46 particles with the inverse-cube repulsion 1/r³ in a periodic 2D cell

46 identical classical particles lie in a periodic cell of area 46, which is a 1 : √2 rectangle. They and their images interact by v(r) = 1/r³. Enclose e₀, the least value of the energy per particle e.

Bounds, including those on the frustration, are rounded outwards (lower ones down, upper ones up). Gaps come from the printed bounds.

The edges are 5.703, 8.066, and the wave exp(2πik·x) with indices (n₁ n₂) has k² = q/65.054, where q = 2n₁² + n₂². Take Ewald's split v = s + w with s = ∫ exp(−τr²) τ^(1/2) dτ/Γ(3/2) over τ > π, and let a hat denote the Fourier transform. Then e = b + ½ Σ s(r) + ½ Σ m ŵ(k). The first sum is over a particle's partners and images, averaged over particles, and the second over k ≠ 0, with m = |Σ exp(2πik·x)|²/2116. The constant is b = [ŵ(0) − w(0)]/2 = 4.18879. Both sums are nonnegative, so e₀ ≥ 4.188.

A Bravais lattice fits if its reciprocal basis has integer indices with determinant ±46. The best found are:
basis | q | first three r (partners) | ½ Σ s | ½ Σ m ŵ | e, at most
(2 8) (6 1) | 72, 73 | 1.052 (2), 1.059 (2), 1.116 (2) | 0.15805 | 0.10382 | 4.4507
(1 8) (6 2) | 66, 76 | 1.007 (2), 1.081 (2), 1.15 (2) | 0.16809 | 0.10903 | 4.4660
(3 −7) (4 6) | 67, 68 | 1.015 (2), 1.022 (2), 1.234 (2) | 0.1806 | 0.1158 | 4.4852
(5 4) (4 −6) | 66, 68 | 1.007 (2), 1.022 (2), 1.252 (2) | 0.18455 | 0.11787 | 4.4913
None of 304 numerical descents beats the first.

Following Delsarte and Yudin, move a function g(x) = Σ g_k cos(2πk·x)/46 from the first sum to the second. Both stay nonnegative if g lies below s summed over images and g_k ≥ −ŵ(k), and the bound rises by [g₀ − g(0)]/2. Linear programs find g, and Taylor bounds on boxes prove the inequality. Gaps are relative to the 0.262 between b and the upper bound. Unused waves have g_k = 0, so their ½ Σ m ŵ is dropped, which is listed for the best trial on the same scale. The relaxed (dual) optimum can give an unused wave an impossible m ≤ −0.002, and the first with k² < 5.5 is named.
q up to | waves | lower bound | gap | dropped | violated | seconds
19 | 46 | 4.207 | 93% | 40% | m(3 2) = −0.50 | 0.2
43 | 96 | 4.306 | 55% | 40% | m(2 6) = −0.51 | 0.5
72 | 160 | 4.341 | 42% | 24% | m(6 4) = −0.016 | 1.2
144 | 320 | 4.4456 | 1.9% | under 0.1% | m(1 12) = −0.056 | 1.2 (second of two passes)
216 | 484 | 4.4487 | 0.76% | under 0.1% | m(5 13) = −0.036 | 3.5
326 | 728 | 4.4489 | 0.69% | under 0.1% | m(6 16) = −0.0030 | 7.6
So 4.4489 ≤ e₀ ≤ 4.4507.

Some waves of the best certificate, with m averaged over those related by symmetry (uncertified; 0 means zero within the solvers' tolerance):
indices | number | q | k | ŵ | ŵ + g_k | m, relaxed | m, trial
(0 1) | 2 | 1 | 0.124 | 8.27 | 9.03 | 0 | 0
(1 0) | 2 | 2 | 0.175 | 6.84 | 7.54 | 0 | 0
(1 1) | 4 | 3 | 0.215 | 5.87 | 6.52 | 0 | 0
(5 3) | 4 | 59 | 0.952 | 0.0891 | 0.021 | 0 | 0
(0 8) | 2 | 64 | 0.992 | 0.0659 | 0.0035 | 0 | 0
(1 8) | 4 | 66 | 1.007 | 0.0584 | 0.0018 | 0 | 0
(5 4) | 4 | 66 | 1.007 | 0.0584 | 0.0022 | 0 | 0
(3 7) | 4 | 67 | 1.015 | 0.0551 | 0.00077 | 0 | 0
(4 6) | 4 | 68 | 1.022 | 0.0519 | 0 | 0.096 | 0
(2 8) | 4 | 72 | 1.052 | 0.0410 | 0 | 0.38 | 0.50
(6 0) | 2 | 72 | 1.052 | 0.0410 | 0 | 0.028 | 0
(6 1) | 4 | 73 | 1.059 | 0.0386 | 0 | 0.24 | 0.50
(5 5) | 4 | 75 | 1.074 | 0.0343 | 0 | 0.12 | 0
(6 2) | 4 | 76 | 1.081 | 0.0324 | 0 | 0.18 | 0
(0 9) | 2 | 81 | 1.116 | 0.0242 | 0 | 0.081 | 0
(4 7) | 4 | 81 | 1.116 | 0.0242 | 0 | 0.29 | 0.50
(6 3) | 4 | 81 | 1.116 | 0.0242 | 0 | 0.034 | 0
(3 8) | 4 | 82 | 1.123 | 0.0229 | 0 | 0.077 | 0
(1 9) | 4 | 83 | 1.130 | 0.0216 | 0 | 0.039 | 0
(5 6) | 4 | 86 | 1.150 | 0.0181 | 0.0017 | 0 | 0
Over all waves, and from unrounded values, the trial's ½ Σ (ŵ + g_k) m is under 1% of the gap, and its pairs' s − g is the rest.

The infinite triangular crystal has e = 4.44637. This cell provably frustrates it, by between 0.0025 and 0.0044 per particle.